Ground state of 16 particles with the inverse-cube repulsion 1/r³ in a 3D quartic trap

16 identical classical particles move in 3 dimensions, each with the energy U = ρ⁴/4 at distance ρ from the centre. Each of the 120 pairs adds v = 1/r³, with r the straight-line distance. Enclose the lowest energy E₀ over all configurations.

Bounds are rounded outwards (lower ones down, upper ones up). Gaps come from the printed bounds.

The tangent in r² at r = 1.94 gives v ≥ 0.3424 − 0.054587r² (rounded outwards). As Σ_pairs r² ≤ 16 Σρ², each particle is left with U − 0.873392ρ² ≥ −0.76282, and E₀ ≥ 28.8.

The best of 600 numerical descents (point group D3), with its particles grouped by ρ, and with distances and energies from the unrounded positions:
particles | ρ | nearest r | ΣU | Σv within
1 | 0 | 1.455 | 0 | 0
15 | 1.45 to 1.48 | 1.25 to 1.39 | 17.75 | 18.99
Pairs between rows add 4.68. The total, verified and rounded up, gives E₀ ≤ 41.42.

Let K(x, x′) = Σ_m K_m(ρ, ρ′) P_m(cos γ), with Legendre polynomials of the angle γ at the centre. If each K_m is a positive semidefinite form in a few functions of ρ, then Σ_ij K, with i = j included, is a sum of squares. Subtracting it and sharing the one-body terms among the pairs gives E₀ ≥ 120 min [v − 2K(x, x′) + W(x) + W(x′)] with W = [U − K(x, x)]/15. With functions adapted to the trial configuration above, a semidefinite program picks K at sampled positions, and the minimum is then bounded rigorously on small cells, and far out by the growth of U. Its dual, the relaxed optimum, is a pair distribution that no configuration need have. The table gives its (uncertified) particle count and mean ρ in zones cut midway between the rows above, omitting zones with under 0.01 and merging neighbours whose means nearly coincide. Gaps are relative to 16a|v′(a)| = 20.9, with a = 1.32 the median nearest distance.
functions for m = 0, 1, … | relaxed optimum | lower bound | gap | seconds
3 1 1 | 16 at 1.35 | 33.45 | 38% | 6.2
4 2 1 1 1 | 0.01 at 0.37, 15.99 at 1.37 | 39.24 | 10% | 7.3
4 3 2 2 1 1 1 | 0.27 at 0.03, 15.73 at 1.45 | 41.07 | 1.7% | 8.1
5 4 3 3 2 2 1 1 | 0.51 at ≈0, 15.49 at 1.46 | 41.12 | 1.4% | 9.9
6 4 4 3 3 2 2 1 1 1 1 0 1 | 0.36 at 0.01, 15.64 at 1.46 | 41.19 | 1.1% | 15

A harmonic costs nothing on a thin shell where its own sum vanishes. On the trial's largest row, the unrounded angles give Σ_ij P_m(cos γ) = 0, 0.07, 0.1, 0.42, 0.01, 21.86, 59.5, 6.36, 1.53, 5.2, 10.4, 18.52 for m = 1 to 12. Of the best kernel's gap of 0.23 (with shares from unrounded values), 26% is the trial's Σ_ij K, led by m = 4 (14%), m = 2 (5%) and m = 3 (4%). Passing from sampled positions to whole cells loses 4%, and the rest is pairs above the minimum.

The number n of particles with ρ < 0.75 is 1 in the trial and 0.36 in the best kernel's relaxed optimum. Once n is fixed, pairs with two, one or no particles there can have separate minima. For n = 1 a new kernel gives 15 × 0.36799 + 105 × 0.33988 ≥ 41.20. One more kernel is made for n = 0 and one for n = 2 to 16 together (38 s in all), and each n takes the best bound from any kernel, the earlier ones included:
n | E, at least
0 to 1 | 41.20
2 | 42.11
3 | 43.03
4 to 16 | 43.90
Bounds above 41.42 rule out all but n = 0 and 1 for a ground state. In all, 41.20 ≤ E₀ ≤ 41.42, a gap of 1.1% against the tangent's 60%.